Rotating before bounding: a multi-spin Ising model in a transverse field on a bow tie

Each site has a spin ½ with Pauli matrices X, Y, Z, and a string is a product of these. Enclose the lowest eigenvalue E₀ of
  (a) H = Z₁Z₂Z₃ − 2Z₃Z₄Z₅ − 3X₁ − 3X₂ − 2X₃ − 2X₄ − 2X₅
  (b) H = −2Z₁Z₂Z₃ − 2Z₃Z₄Z₅ − X₁ − X₂ − X₃ − X₄ − X₅
  (c) H = −Z₁Z₂Z₃ − Z₃Z₄Z₅ − X₁ − X₂ − X₃ − X₄ − X₅

Bounds, including intermediate ones, are rounded outwards (lower ones down, upper ones up). Percentages come from the rounded numbers as printed.

(a) A sum Σ aP of mutually anticommuting strings squares to Σ a², so it is at least −√(Σ a²). Splitting the terms into such groups,
  −3X₂ + Z₁Z₂Z₃ ≥ −√(9 + 1) = −√10
  −2X₅ − 2Z₃Z₄Z₅ ≥ −√(4 + 4) = −2√2
  −3X₁ − 2X₃ − 2X₄ ≥ −7 (term by term)
and E₀ ≥ −7 − 2√2 − √10 ≥ −12.9908.

A unitary U = exp(iθG/2) keeps the spectrum but changes this bound, so G and θ can be chosen to improve it. A string P that anticommutes with G becomes U†PU = cP + i·sPG, where c = cos θ and s = sin θ. G = Z₃Y₄Z₅ with c = 0.6, s = 0.8 sends
  −2Z₃Z₄Z₅ → −1.2Z₃Z₄Z₅ − 1.6X₄, −2X₃ → −1.2X₃ − 1.6Y₃Y₄Z₅, −2X₄ → −1.2X₄ + 1.6Z₃Z₄Z₅, −2X₅ → −1.2X₅ − 1.6Z₃Y₄Y₅
and gives H′ = Z₁Z₂Z₃ + 0.4Z₃Z₄Z₅ − 2.8X₄ − 3X₁ − 3X₂ − 1.2X₃ − 1.6Y₃Y₄Z₅ − 1.2X₅ − 1.6Z₃Y₄Y₅.

Grouping again,
  −3X₁ ≥ −3
  −3X₂ + Z₁Z₂Z₃ ≥ −3.163
  −1.2X₃ + 0.4Z₃Z₄Z₅ ≥ −1.265
  −2.8X₄ − 1.6Y₃Y₄Z₅ ≥ −3.225
  −1.2X₅ − 1.6Z₃Y₄Y₅ ≥ −2
so E₀ ≥ −12.653.

For an upper bound, use the original H and take these blocks side by side (unnormalized, with Z = 1 on ↑):
  |↑↑⟩ + |↑↓⟩ + |↓↑⟩ + |↓↓⟩ on sites 1 and 2, with ⟨X₁⟩ = ⟨X₂⟩ = 1, ⟨Z₁Z₂⟩ = 0
  4|↑↑↑⟩ + 3|↑↑↓⟩ + 3|↑↓↑⟩ + 4|↑↓↓⟩ + 3|↓↑↑⟩ + 4|↓↑↓⟩ + 4|↓↓↑⟩ + 3|↓↓↓⟩ on sites 3, 4 and 5, with ⟨X₃⟩ = ⟨X₄⟩ = ⟨X₅⟩ = 24/25, ⟨Z₃⟩ = 0, ⟨Z₃Z₄Z₅⟩ = 7/25
A term's mean is the product of its parts' means in the blocks. This gives ⟨H⟩ = −2·(7/25) − 3 − 3 − 2·(24/25) − 2·(24/25) − 2·(24/25) = −12.32.

Hence −12.653 ≤ E₀ ≤ −12.32, a gap of 2.7% of the trial energy's depth below the spectrum's mean (at 0). Numerically (uncertified) E₀ ≈ −12.3879, so the lower bound has 80% of the slack.

(b) Grouping the terms,
  −X₃ − 2Z₁Z₂Z₃ ≥ −√(1 + 4) = −√5
  −X₅ − 2Z₃Z₄Z₅ ≥ −√(1 + 4) = −√5
  −X₁ − X₂ − X₄ ≥ −3 (term by term)
and E₀ ≥ −3 − 2√5 ≥ −7.4722.

G = Y₁Z₂Z₃ with c = 0.96, s = −0.28 sends
  −2Z₁Z₂Z₃ → −1.92Z₁Z₂Z₃ + 0.56X₁, −X₁ → −0.96X₁ − 0.28Z₁Z₂Z₃, −X₂ → −0.96X₂ + 0.28Y₁Y₂Z₃, −X₃ → −0.96X₃ + 0.28Y₁Z₂Y₃
and gives H′ = −2.2Z₁Z₂Z₃ − 0.4X₁ − 2Z₃Z₄Z₅ − 0.96X₂ + 0.28Y₁Y₂Z₃ − 0.96X₃ + 0.28Y₁Z₂Y₃ − X₄ − X₅.
G = Z₃Y₄Z₅ with c = 0.96, s = −0.28 sends
  −2Z₃Z₄Z₅ → −1.92Z₃Z₄Z₅ + 0.56X₄, −0.96X₃ → −0.9216X₃ + 0.2688Y₃Y₄Z₅, 0.28Y₁Z₂Y₃ → 0.2688Y₁Z₂Y₃ + 0.0784Y₁Z₂X₃Y₄Z₅, −X₄ → −0.96X₄ − 0.28Z₃Z₄Z₅, −X₅ → −0.96X₅ + 0.28Z₃Y₄Y₅
and gives H″ = −2.2Z₁Z₂Z₃ − 0.4X₁ − 2.2Z₃Z₄Z₅ − 0.4X₄ − 0.96X₂ + 0.28Y₁Y₂Z₃ − 0.9216X₃ + 0.2688Y₃Y₄Z₅ + 0.2688Y₁Z₂Y₃ + 0.0784Y₁Z₂X₃Y₄Z₅ − 0.96X₅ + 0.28Z₃Y₄Y₅.

Grouping again,
  −0.4X₁ + 0.28Y₁Y₂Z₃ ≥ −0.489
  −0.96X₂ − 2.2Z₁Z₂Z₃ ≥ −2.401
  −0.9216X₃ + 0.2688Y₁Z₂Y₃ − 2.2Z₃Z₄Z₅ ≥ −2.401
  −0.4X₄ + 0.0784Y₁Z₂X₃Y₄Z₅ + 0.2688Y₃Y₄Z₅ ≥ −0.489
  −0.96X₅ + 0.28Z₃Y₄Y₅ ≥ −1
so E₀ ≥ −6.78.

For an upper bound, use the original H and start from the state with X₁ = X₂ = X₃ = X₄ = X₅ = 1. Apply U in turn for
  G = Y₃Z₄Z₅, c₁ = 4/5, s₁ = 3/5
  G = Z₁Y₂Z₃, c₂ = 4/5, s₂ = 3/5
Only products of the fixed strings have nonzero means in the starting state, so ⟨Z₁Z₂Z₃⟩ = s₂ = 3/5, ⟨Z₃Z₄Z₅⟩ = s₁ = 3/5, ⟨X₁⟩ = ⟨X₂⟩ = c₂ = 4/5, ⟨X₃⟩ = c₁c₂ = 16/25, ⟨X₄⟩ = ⟨X₅⟩ = c₁ = 4/5. This gives ⟨H⟩ = −2·(3/5) − 2·(3/5) − 4/5 − 4/5 − 16/25 − 4/5 − 4/5 = −6.24.

Hence −6.78 ≤ E₀ ≤ −6.24, a gap of 8.7% of the trial energy's depth below the spectrum's mean (at 0). Numerically E₀ ≈ −6.2524, so the lower bound has 98% of the slack.

(c) Grouping the terms,
  −X₃ − Z₁Z₂Z₃ ≥ −√(1 + 1) = −√2
  −X₅ − Z₃Z₄Z₅ ≥ −√(1 + 1) = −√2
  −X₁ − X₂ − X₄ ≥ −3 (term by term)
and E₀ ≥ −3 − 2√2 ≥ −5.8285.

G = Z₁Z₂Y₃ with c = 0.6, s = 0.8 sends
  −Z₁Z₂Z₃ → −0.6Z₁Z₂Z₃ − 0.8X₃, −Z₃Z₄Z₅ → −0.6Z₃Z₄Z₅ − 0.8Z₁Z₂X₃Z₄Z₅, −X₁ → −0.6X₁ − 0.8Y₁Z₂Y₃, −X₂ → −0.6X₂ − 0.8Z₁Y₂Y₃, −X₃ → −0.6X₃ + 0.8Z₁Z₂Z₃
and gives H′ = 0.2Z₁Z₂Z₃ − 1.4X₃ − 0.6Z₃Z₄Z₅ − 0.8Z₁Z₂X₃Z₄Z₅ − 0.6X₁ − 0.8Y₁Z₂Y₃ − 0.6X₂ − 0.8Z₁Y₂Y₃ − X₄ − X₅.
G = Y₁Z₂X₃Z₄Z₅ with c = 0.6, s = 0.8 sends
  −0.6Z₃Z₄Z₅ → −0.36Z₃Z₄Z₅ + 0.48Y₁Z₂Y₃, −0.8Z₁Z₂X₃Z₄Z₅ → −0.48Z₁Z₂X₃Z₄Z₅ − 0.64X₁, −0.6X₁ → −0.36X₁ + 0.48Z₁Z₂X₃Z₄Z₅, −0.8Y₁Z₂Y₃ → −0.48Y₁Z₂Y₃ − 0.64Z₃Z₄Z₅, −0.6X₂ → −0.36X₂ − 0.48Y₁Y₂X₃Z₄Z₅, −0.8Z₁Y₂Y₃ → −0.48Z₁Y₂Y₃ − 0.64X₁X₂Z₃Z₄Z₅, −X₄ → −0.6X₄ − 0.8Y₁Z₂X₃Y₄Z₅, −X₅ → −0.6X₅ − 0.8Y₁Z₂X₃Z₄Y₅
and gives H″ = 0.2Z₁Z₂Z₃ − 1.4X₃ − Z₃Z₄Z₅ − X₁ − 0.36X₂ − 0.48Y₁Y₂X₃Z₄Z₅ − 0.48Z₁Y₂Y₃ − 0.64X₁X₂Z₃Z₄Z₅ − 0.6X₄ − 0.8Y₁Z₂X₃Y₄Z₅ − 0.6X₅ − 0.8Y₁Z₂X₃Z₄Y₅.

Grouping again,
  −X₁ − 0.8Y₁Z₂X₃Y₄Z₅ ≥ −1.281
  −0.36X₂ + 0.2Z₁Z₂Z₃ ≥ −0.412
  −1.4X₃ − 0.48Z₁Y₂Y₃ − Z₃Z₄Z₅ ≥ −1.787
  −0.6X₄ − 0.48Y₁Y₂X₃Z₄Z₅ − 0.64X₁X₂Z₃Z₄Z₅ ≥ −1
  −0.6X₅ − 0.8Y₁Z₂X₃Z₄Y₅ ≥ −1
so E₀ ≥ −5.48.

For an upper bound, use the original H and start from the state with X₁ = X₂ = X₃ = X₄ = X₅ = 1. Apply U in turn for
  G = Y₃Z₄Z₅, c₁ = 24/25, s₁ = 7/25
  G = Z₁Y₂Z₃, c₂ = 24/25, s₂ = 7/25
Then ⟨Z₁Z₂Z₃⟩ = s₂ = 7/25, ⟨Z₃Z₄Z₅⟩ = s₁ = 7/25, ⟨X₁⟩ = ⟨X₂⟩ = c₂ = 24/25, ⟨X₃⟩ = c₁c₂ = 576/625, ⟨X₄⟩ = ⟨X₅⟩ = c₁ = 24/25. This gives ⟨H⟩ = −7/25 − 7/25 − 24/25 − 24/25 − 576/625 − 24/25 − 24/25 = −5.3216.

Hence −5.48 ≤ E₀ ≤ −5.3216, a gap of 3.0% of the trial energy's depth below the spectrum's mean (at 0). Numerically E₀ ≈ −5.3285, so the lower bound has 96% of the slack.